The second electron miniband of an InAs/InP superlattice with three layers in 11 nm

At zero in-plane momentum, an electron's envelope u(z) has H = −(d/dz) p (d/dz) + V, with p = (38.1/m) meV nm² for a relative mass m. These model layers repeat without end:

layer | material | d (nm) | V (meV) | m
1 | InP | 3 | 600 | 0.08
2 | InAs | 5 | 0 | 0.023
3 | InAs0.5P0.5 | 3 | 300 | 0.05

Enclose miniband 2 for all Bloch vectors, in meV.

All bounds are rounded outwards (lower ones down, upper ones up). Widths, gaps and percentages come from the printed bounds.

A free (Neumann) cut lets u jump, so it can only lower the levels. A hard (Dirichlet) one forces u = 0, and can only raise them. Neither leaves any dependence on the Bloch vector. Cutting all three interfaces leaves boxes with levels V + p(jπ/d)², from j = 0 if free and j = 1 if hard. Here p ≈ 476.3, 1656.5, 762.0 and pπ²/d² ≈ 522.3, 654.0, 835.6. Rounded outwards, the free levels start 0, 300, 600 and the hard ones 654, 1123, 1136.

Each level is certified by a count. A layer's solution with end values u and w gives ⟨H − E⟩ = a(u² + w²) − 2buw, where q = √(|E − V|/p), a = pq cot qd and b = pq/sin qd (hyperbolic if E < V). Adding these forms gives an exact Schur complement, a cyclic matrix in which neighbouring interfaces couple by −b (the last by +b if u is antiperiodic). So the levels below E number Σ ⌊qd/π⌋, over layers with E > V, plus that matrix's negative pivots (Wittrick–Williams).

By Floquet theory the bottom of miniband 2 is the second antiperiodic level. At E = 479.9, with p and q unrounded in the later columns:

layer | E − V | q | qd | a | b
1 | −120.1 | 0.5022 | 1.507 | 263.88 | 111.51
2 | 479.9 | 0.5382 | 2.691 | −1843.94 | 2048.19
3 | 179.9 | 0.4859 | 1.458 | 42.06 | 372.63

From the interface before layer 1, the diagonal is 305.94, −1580.06, −1801.88 and the corner entry 372.63. These rounded entries have pivots 306, −1621, 0.79, of the same signs as the exact ones, so the count is 0 + 1 = 1 and the bottom is above 479.9.

The top of miniband 2 is the second periodic level. At E = 541.1:

layer | E − V | q | qd | a | b
1 | −58.9 | 0.3517 | 1.055 | 213.70 | 132.72
2 | 541.1 | 0.5715 | 2.858 | −3244.31 | 3379.63
3 | 241.1 | 0.5625 | 1.687 | −50.25 | 431.56

From the interface before layer 1, the diagonal is 163.45, −3030.61, −3294.56 and the corner entry −431.56. These rounded entries have pivots 163, −3138, −0.74, of the same signs as the exact ones, so the count is 0 + 2 = 2 and the top is below 541.1.

Bisecting on the same count gives the levels for each choice of cut:

cut at | bottom ≥ | top ≤ | excess over the last row's width | time
every interface | 300 | 1123 | 1247% | –
middle of layer 1 only | 477.9 | 542.5 | 5.7% | 43 ms on average
middle of layer 2 only | 149 | 676 | 762% | –
middle of layer 3 only | 449 | 710 | 327% | –
no cut | 479.95 | 541.06 | – | 46 ms

The free cut in layer 1 loses about 2.1 at the bottom. Adding γu² just after it and subtracting γu² just before it changes nothing in the uncut crystal, but makes the bound 479.44 at γ = −31, 479.95 at γ = −62 and 478.06 at γ = −120 meV nm. These γ are chosen from the uncut crystal's edge state, as about half, once and twice its p(du/dz)/u ≈ −62.2 there.

With no cut, the bottom is also at most 479.96 and the top at least 541.05, so the width lies in [61.09, 61.11]. Miniband 1 ends in [138.00, 138.01], so the gap below lies in [341.94, 341.96]. Miniband 3 starts in [712.89, 712.90], so the gap above lies in [171.83, 171.85].